Sturm sequences for 16 bosons that pair into molecules

Atoms a and molecules b are bosons with a†a + 2b†b = 16, and H = Ub†²b² + δb†b + g(b†a² + h.c.). Enclose the two lowest levels E₀ and E₁ for
  (a) U = 1, δ = 8, g = 2
  (b) U = 1, δ = 1, g = 1
  (c) U = −1, δ = −6, g = 3

Bounds are rounded outwards (lower ones down, upper ones up), and square roots are rounded up. Percentages come from the rounded numbers as printed, and are rounded up.

(a) In the states with k molecules, for k = 0 to 8, H is tridiagonal, and the squared element from k to k + 1 is cₖ = g²(k + 1)(16 − 2k)(15 − 2k). The diagonal is d = (0, 8, 18, 30, 44, 60, 78, 98, 120), and c = (960, 1456, 1584, 1440, 1120, 720, 336, 64). With √c ≤ (31, 38.2, 39.8, 38, 33.5, 26.9, 18.4, 8), Gershgorin gives E₀ ≥ −61.2. Gaussian elimination writes H − E as a sum of squares, weighted by the pivots q₀ = d₀ − E and qₖ₊₁ = dₖ₊₁ − E − cₖ/qₖ. By Sylvester's law of inertia, as many are negative as there are levels below E. They are exact fractions, shown rounded:
E | pivots (rounded) | levels below E
−49 | 49.00, 37.41, 28.08, 22.59, 29.24, 70.70, 116.82, 144.12, 168.56 | 0
−48 | 48.00, 36.00, 25.56, 16.02, 2.10, −425.91, 127.69, 143.37, 167.55 | 1
−19 | 19.00, −23.53, 98.89, 32.98, 19.34, 21.09, 62.86, 111.65, 138.43 | 1
−18 | 18.00, −27.33, 89.27, 30.26, 14.41, 0.25, −2748.56, 116.12, 137.45 | 2
So −49 < E₀ < −48 and −19 < E₁ < −18. E₁ − E₀ is 30 to within 3.4%.

(b) The diagonal is d = (0, 1, 4, 9, 16, 25, 36, 49, 64), and c = (240, 364, 396, 360, 280, 180, 84, 16). With √c ≤ (15.5, 19.1, 19.9, 19, 16.8, 13.5, 9.2, 4), Gershgorin gives E₀ ≥ −35.
E | pivots (rounded) | levels below E
−28.1 | 28.10, 20.56, 14.39, 9.59, 6.56, 10.43, 46.84, 75.31, 91.89 | 0
−28 | 28.00, 20.43, 14.18, 9.08, 4.34, −11.53, 79.61, 75.94, 91.79 | 1
−12.9 | 12.90, −4.70, 94.27, 17.70, 8.56, 5.19, 14.22, 55.99, 76.61 | 1
−12.8 | 12.80, −4.95, 90.34, 17.42, 8.13, 3.36, −4.79, 79.32, 76.60 | 2
So −28.1 < E₀ < −28 and −12.9 < E₁ < −12.8. E₁ − E₀ is 15.2 to within 0.7%.

(c) The diagonal is d = (0, −6, −14, −24, −36, −50, −66, −84, −104), and c = (2160, 3276, 3564, 3240, 2520, 1620, 756, 144). With √c ≤ (46.5, 57.3, 59.7, 57, 50.2, 40.3, 27.5, 12), Gershgorin gives E₀ ≥ −143.2.
E | pivots (rounded) | levels below E
−133 | 133.00, 110.76, 89.42, 69.14, 50.14, 32.74, 17.52, 5.86, 4.41 | 0
−132.9 | 132.90, 110.65, 89.29, 68.99, 49.93, 32.43, 16.95, 4.30, −4.57 | 1
−114.9 | 114.90, 90.10, 64.54, 35.68, −11.91, 276.50, 43.04, 13.34, 0.10 | 1
−114.8 | 114.80, 89.98, 64.39, 35.45, −12.59, 264.98, 42.69, 13.09, −0.20 | 2
So −133 < E₀ < −132.9 and −114.9 < E₁ < −114.8. E₁ − E₀ is 18.1 to within 0.6%.